The transverse-field Ising model on a triangular antiprism, at Γ = 1.5

With Pauli matrices on 6 sites, H = C − Γ Σ Xᵢ and C = Σ J ZᵢZⱼ over 12 bonds:
J = 2 on 1–5, 2–6, 3–4
J = 1 on 1–2, 2–3, 2–5, 3–6, 4–6, 5–6
J = −1 on 1–3, 1–4, 4–5
Bound the lowest energy E₀.

Bounds are rounded outwards (lower ones down, upper ones up), and the values g(b) are rounded down before they are summed. Errors come from the printed bounds.

C is least, −9, in 2 configurations, such as {2,4,5} down, which frustrates 1–4, 2–5, 3–6. So −9 − 6×1.5 = −18 ≤ E₀ ≤ −9. Give each site half of its bonds' energy, of size at most ½Σ|J|. Xᵢ anticommutes with that, so E₀ ≥ −6×√(1.5² + 2.5²) ≥ −17.493. That ignores frustration. Sharing out only 0.45C, and bounding the rest by C's minimum, E₀ ≥ −0.55×9 − 6×√(1.5² + 1.125²) ≥ −16.200.

No off-diagonal element is positive, so E₀ ≥ min Hψ/ψ over configurations, for any ψ > 0 (Barta). Take ψ = r^(C/2) with r = 0.77. If flipping site i raises C by 2bᵢ, then Hψ/ψ = Σ g(bᵢ) with g(b) = −b/2 − 1.5×0.77ᵇ, which is at least −2.907 at b = 5, −2.185 at 3, −1.655 at 1, −1.449 at −1, −1.786 at −3, −3.042 at −5. The worst configuration at each value of C:
C | configurations | down spins of the worst | Hψ/ψ
−9 | 2 | {2,4,5} | 6g(3) ≥ −13.11
−5 | 6 | {1,2,3} | 2g(3) + 4g(1) ≥ −10.99
−3 | 20 | {1,3} | g(5) + g(3) + 2g(1) + g(−1) + g(−3) ≥ −11.637
−1 | 12 | {2} | g(5) + g(1) + 4g(−1) ≥ −10.358
1 | 6 | {1,2} | 2g(3) + 2g(−1) + 2g(−3) ≥ −10.84
3 | 6 | {3} | 2g(3) + 4g(−3) ≥ −11.514
7 | 6 | {1} | 2g(1) + 2g(−3) + 2g(−5) ≥ −12.966
9 | 6 | {} | 2g(−1) + 2g(−3) + 2g(−5) ≥ −12.554
So Barta's bound is E₀ ≥ −13.11.

The eigenvector certifies −11.73332 ≤ E₀ ≤ −11.73331. It has mean X ≈ 0.69, and weight ≈ 0.47 on the 2 minima of C. Optimized Barta and Rayleigh bounds, with sizes counted after symmetry, and errors from that upper end relative to the 2.73331 that it gains below −9:
  log ψ ∝ C (1 parameter): −13.089 (50%) and −11.468 (9.7%)
  a weight per bond (7 parameters): −12.262 (19%) and −11.696 (1.4%)
  + ZᵢZⱼ at distance 2 (9 parameters): −11.832 (3.6%) and −11.7296 (0.14%)
  + any function of each bᵢ (17 parameters): −11.745 (0.43%) and −11.7332 (<0.01%)
Minimizing ⟨H⟩ subject only to ⟨O†O⟩ ≥ 0 needs no enumeration. It gives −12.013 (10%; 30 moments) with O spanned by 1 and single Paulis, −12.013 (10%; 63 moments) with bond ZZ too and −11.7334 (<0.01%; 271 moments, 0.1 s) with all bond strings.

The two simple lower bounds at other fields, each retuned, with wC shared out among the sites and the rest bounded by C's minimum:
Γ | w | anticommutation ≥ | r | Barta ≥ | E₀ ≤
0.25 | 0.1 | −10.23 | 0.53 | −9.23 | −9.06
1 | 0.3 | −13.80 | 0.71 | −11.15 | −10.08
3 | 0.9 | −23.40 | 0.8593 | −20.43 | −19.43
10 | 1 | −61.85 | 0.9521 | −60.79 | −60.48